Closed-walk bounds for the Kitaev model on a modulated honeycomb lattice, K = (1, 3, 2)

Spins 1/2, with their three Pauli matrices Γ, sit on an infinite honeycomb lattice with a periodic pattern of couplings. Its 2D cell has four sites (A1 to A4), and A2(1,0) is A2 shifted by (1,0) cells. Each cell's six bonds form three symmetry classes:
class 1, K₁ = 1: A1–A2, A3–A4 (making dimers)
class 2, K₂ = 3: A1–A2(1,0), A3–A4(−1,0) (making dimers)
class 3, K₃ = 2: A1–A4(0,−1), A2–A3 (making dimers)
A site uses a different Γ for each of its bonds in H = Σ K ΓᵢΓⱼ. Bound the ground-state energy per site, e, without assuming a flux sector.

Bounds are rounded outwards (lower ones down, upper ones up). Gaps come from the printed bounds.

Kitaev's mapping turns H into free Majorana fermions with conserved bond signs uᵢⱼ = −uⱼᵢ = ±1. For the best signs, e = −⟨|ε|⟩/2, averaged over the eigenvalues ε of Mᵢⱼ = iKuᵢⱼ. Row sums show |ε| ≤ 6. The moments μₙ = ⟨εⁿ⟩ count closed walks, and odd loops cancel against their reverses. Let w₁, w₂, w₃, w₄ be the mean product of iu around these loops, from −1 (π flux) to 1:
w₁: A1–A2–A3–A4–A3(1,0)–A2(1,0), two hexagons a cell
w₂: A1–A2(1,0)–A3(1,0)–A4(1,0)–A3(2,0)–A2(2,0)–A1(1,0)–A4(1,−1)–A3(1,−1)–A4(0,−1), two decagons a cell
w₃: A1–A2–A3–A4–A3(1,0)–A4(1,0)–A3(2,0)–A2(2,0)–A1(1,0)–A2(1,0), two decagons a cell
w₄: A1–A2–A3–A4–A3(1,0)–A2(1,0)–A1(1,0)–A4(1,−1)–A3(1,−1)–A4(0,−1), two decagons a cell
With ΣK² = 14 at A1,
  μ₂ = 14
  μ₄ = 294
  μ₆ = 7076 + 216w₁
  μ₈ = 182182 + 16128w₁
  μ₁₀ = 4888044 + 811440w₁ + 12960w₂ + 3240w₃ + 1440w₄

Cauchy–Schwarz gives e ≥ −√μ₂/2 ≥ −1.8709. An even polynomial that touches t = |ε| from above at 3 and 5 uses more:
  17775 + 3811t² − 83t⁴ + t⁶ − 15360t = (t − 3)²(t − 5)²(79 + 16t + t²) ≥ 0.
Averaging gives 15360⟨|ε|⟩ ≤ 53803 + 216w₁, which is at most 54019, at w₁ = 1. So e ≥ −54019/30720 > −1.7585.

For a trial sector, take u = 1 along each bond as listed, but −1 on A1–A4(0,−1), repeated in every cell. Then w₁ = 1, w₂ = 1, w₃ = 1 and w₄ = 1, and this sector has μ₄ = 294 and μ₆ = 7292. Hölder's inequality gives e ≤ −√(μ₂³/μ₄)/2 ≤ −1.5275, and polynomials under |ε| of degree 8, 12, 16 and 60 give −1.6571, −1.6931, −1.7064 and −1.7205. An uncertified band sum is −1.7213.

Any even polynomial above |ε| on [0, 6] bounds e from below once every loop is given its worst flux. A linear program picks one of each degree, and Sturm's theorem checks it. The last two columns describe the uncertified optimum, and like the gap they use the loop relations.
degree | loop types | e ≥ | with loop relations | relative gap to −1.7205 | touches at t | w₁, w₂, w₃, w₄
2 | 0 | −1.8709 | −1.8709 | 8.7% | 3.7 | –
4 | 0 | −1.7899 | −1.7899 | 4.0% | 3.1, 6.0 | –
6 | 1 | −1.7537 | −1.7537 | 1.9% | 2.5, 5.1 | 1
8 | 1 | −1.7411 | −1.7411 | 1.2% | 2.1, 4.6, 6.0 | 1
10 | 4 | −1.7336 | −1.7336 | 0.76% | 1.8, 4.0, 5.6 | 1, 1, 1, 1
12 | 5 | −1.7308 | −1.7302 | 0.56% | 1.6, 3.7, 5.2, 6.0 | 1, 1, 1, 1
14 | 17 | −1.7283 | −1.7278 | 0.42% | 1.5, 3.3, 4.8, 5.8 | 1, 1, 1, 1
16 | 28 | −1.7273 | −1.7263 | 0.34% | 1.3, 3.0, 4.4, 5.5, 6.0 | 1, 1, 1, 1
18 | 87 | −1.7265 | −1.7251 | 0.27% | 1.2, 2.7, 4.1, 5.2, 5.8 | 1, 1, 1, 1
Two loops of type 1 merge into one of type 4, whose sign is their product. That relation requires 2w₁ − w₄ ≤ 1. Without the relations, the optimum at degree 12 has w₁ = 1 and w₄ = −1, which makes the left side 3.

The best lower bound is the table's entry for degree 18 with loop relations, from a separate polynomial that isn't printed. So −1.7251 ≤ e ≤ −1.7205. At degree 18 with the loop relations, w₁ ≤ 0.32 would force e ≥ −1.7204, so over 66% of those hexagons have zero flux; and w₂ ≤ 0.08 would force e ≥ −1.7204, so over 54% of those decagons have zero flux; and w₃ ≤ −0.2 would force e ≥ −1.7204, so over 40% of those decagons have zero flux. The 0.0046 between the bounds is too wide for this energy argument to fix the sign of w₃. Only w₁, w₂ and w₃ were tested in this way.